Bounds on the magnetization curve of the spin-1/2 Heisenberg antiferromagnet on a bond-depleted body-centred cubic lattice, J = (2/3, 1/3, 1)

Spins 1/2 sit on an infinite body-centred cubic lattice with 1/4 of its bonds removed. Its 3D cell has four sites (A, B1, B2, C), and B1(−1,0,0) is B1 shifted by (−1,0,0) cells. Each cell's twelve bonds form three symmetry classes:
class 1, J₁ = 2/3: A–B1(−1,0,0), A–B1(−1,1,0), A–B2(1,0,0), A–B2(1,0,−1) (making sheets)
class 2, J₂ = 1/3: A–B1, A–B1(0,1,0), A–B2, A–B2(0,0,−1) (making sheets)
class 3, J₃ = 1: B1–C, B1–C(0,0,−1), B2–C, B2–C(0,1,0) (making sheets)
H = Σ J Sᵢ·Sⱼ − h Σ Sᶻᵢ counts each bond once, with ħ = 1. Bound the ground-state energy per site e at every h ≥ 0, and the field h* at which all spins become polarized.

Decimal bounds and ranges are rounded outwards (lower ends down, upper ends up). Gaps come from the rounded bounds.

Let c₁, c₂, c₃ be the mean of ⟨S·S⟩ over each class, and m that of ⟨Sᶻ⟩, which by site letter is m = (1/4)m(A) + (1/2)m(B) + (1/4)m(C). Then e = (2/3)c₁ + (1/3)c₂ + c₃ − hm. A piece with total spin T has Tᶻ ≤ T, so any rising line under its levels, plotted against T, is an operator inequality in Tᶻ. Averaged over the piece's symmetry copies, it holds for these means in any state. S₁, S₂, … are a piece's spins as listed, and a sum of spins shares its letter with its quantum number.

The bond A–B1(−1,0,0) has levels −3/4, 1/4 at T = 0, 1, so c₁ ≥ max[−3/4, m(A) + m(B) − 3/4].
The bond A–B1 likewise gives c₂ ≥ max[−3/4, m(A) + m(B) − 3/4].
The bond B1–C likewise gives c₃ ≥ max[−3/4, m(B) + m(C) − 3/4].
(a) On the six-arm star {B1, A, C, A(1,0,0), A(0,−1,0), C(0,0,−1), A(1,−1,0)}, K = S₂+…+S₇ and T = S₁+K give S₁·K = (1/2)T(T+1) − (1/2)K(K+1) − 3/8. Its lowest level for each T is −1, −3/2, −2, 3/2 at T = 1/2, 3/2, 5/2, 7/2, and Tᶻ averages to 4m(A) + m(B) + 2m(C). So
  2c₁ + 2c₂ + 2c₃ ≥ max[−2, 14m(A) + (7/2)m(B) + 7m(C) − 43/4].
(b) On the four-arm star {C, B1, B2, B1(0,0,1), B2(0,−1,0)}, K = S₂+S₃+S₄+S₅ and T = S₁+K give S₁·K = (1/2)T(T+1) − (1/2)K(K+1) − 3/8. Its lowest level for each T is −1, −3/2, 1 at T = 1/2, 3/2, 5/2, and Tᶻ averages to 4m(B) + m(C). So
  4c₃ ≥ max[−3/2, 10m(B) + (5/2)m(C) − 21/4].
(c) The four-arm star {A, B1(−1,0,0), B2(1,0,0), B1(−1,1,0), B2(1,0,−1)} has the levels of (b), and Tᶻ averages to m(A) + 4m(B). So
  4c₁ ≥ max[−3/2, (5/2)m(A) + 10m(B) − 21/4].

Minimizing e under these, with c₁ ≤ 1/4, c₂ ≤ 1/4, c₃ ≤ 1/4, |m(A)| ≤ 1/2, |m(B)| ≤ 1/2 and |m(C)| ≤ 1/2, gives a broken line:
h | optimal c₁, c₂, c₃ | optimal m(A), m(B), m(C) | e ≥
0 to 4/3 | −3/8, −1/4, −3/8 | 17/40, −1/20, 17/40 | −17/24 − (3/16)h
4/3 to 4 | −5/16, −5/16, −3/8 | 7/16, 0, 3/8 | −11/16 − (13/64)h
above 4 | 1/4, 1/4, 1/4 | 1/2, 1/2, 1/2 | 1/2 − (1/2)h
As e is concave in h, and its slope is at least −1/2, only the corners need proof, each by a positive combination of the inequalities:
  h = 0: e = (1/3)(c₁ + c₂ + c₃) + (2/3)c₃ + (1/3)c₁ ≥ −1/3 − 1/4 − 1/8 = −17/24
  h = 4/3: e = (1/3)(c₁ − m(A) − m(B)) + (1/3)(c₃ − m(B) − m(C)) + (1/3)(c₁ + c₂ + c₃) + (1/3)c₃ ≥ −1/4 − 1/4 − 1/3 − 1/8 = −23/24
  h = 4: e = (2/3)(c₁ − m(A) − m(B)) + (1/3)(c₂ − m(A) − m(B)) + (c₃ − m(B) − m(C)) ≥ −1/2 − 1/4 − 3/4 = −3/2

Trial states give upper bounds. In the cone state the spins have azimuth 0° at A, 180° at B1, 180° at B2, 0° at C in every cell, and one polar angle θ. So e ≤ −(1/2) sin²θ + (1/2) cos²θ − (1/2)h cos θ, which is least at cos θ = (1/4)h, up to 1.
State 1 has A and C down and the rest up: c₁ = −1/4, c₂ = −1/4, c₃ = −1/4 and m = 0, so e ≤ −1/2.
State 2 has all spins up: c₁ = 1/4, c₂ = 1/4, c₃ = 1/4 and m = 1/2, so e ≤ 1/2 − (1/2)h.

The pieces are added one at a time below. Gaps are relative to 0.500, the size of the trial energy at h = 0. The last column is what the inequalities allow once e is at most the trial energy, before that is rounded.
h | e ≥ from bonds | with (a) | with (b) | with (c) | e ≤ | gap | m over its saturated value
0 | −1.500 | −1.000 | −0.834 | −0.709 | −0.500 (state 1) | 42% | ≤ 0.50
1 | −1.500 | −1.063 | −0.928 | −0.896 | −0.562 (cone) | 67% | ≤ 0.63
2 | −1.500 | −1.188 | −1.094 | −1.094 | −0.750 (cone) | 69% | 0.04 to 0.75
3 | −1.500 | −1.344 | −1.297 | −1.297 | −1.062 (cone) | 47% | 0.23 to 0.88

Above h = 4 the lower bound equals the polarized state's energy, so h* ≤ 4. The cone is lower than that state up to h = 4. So h* = 4 exactly.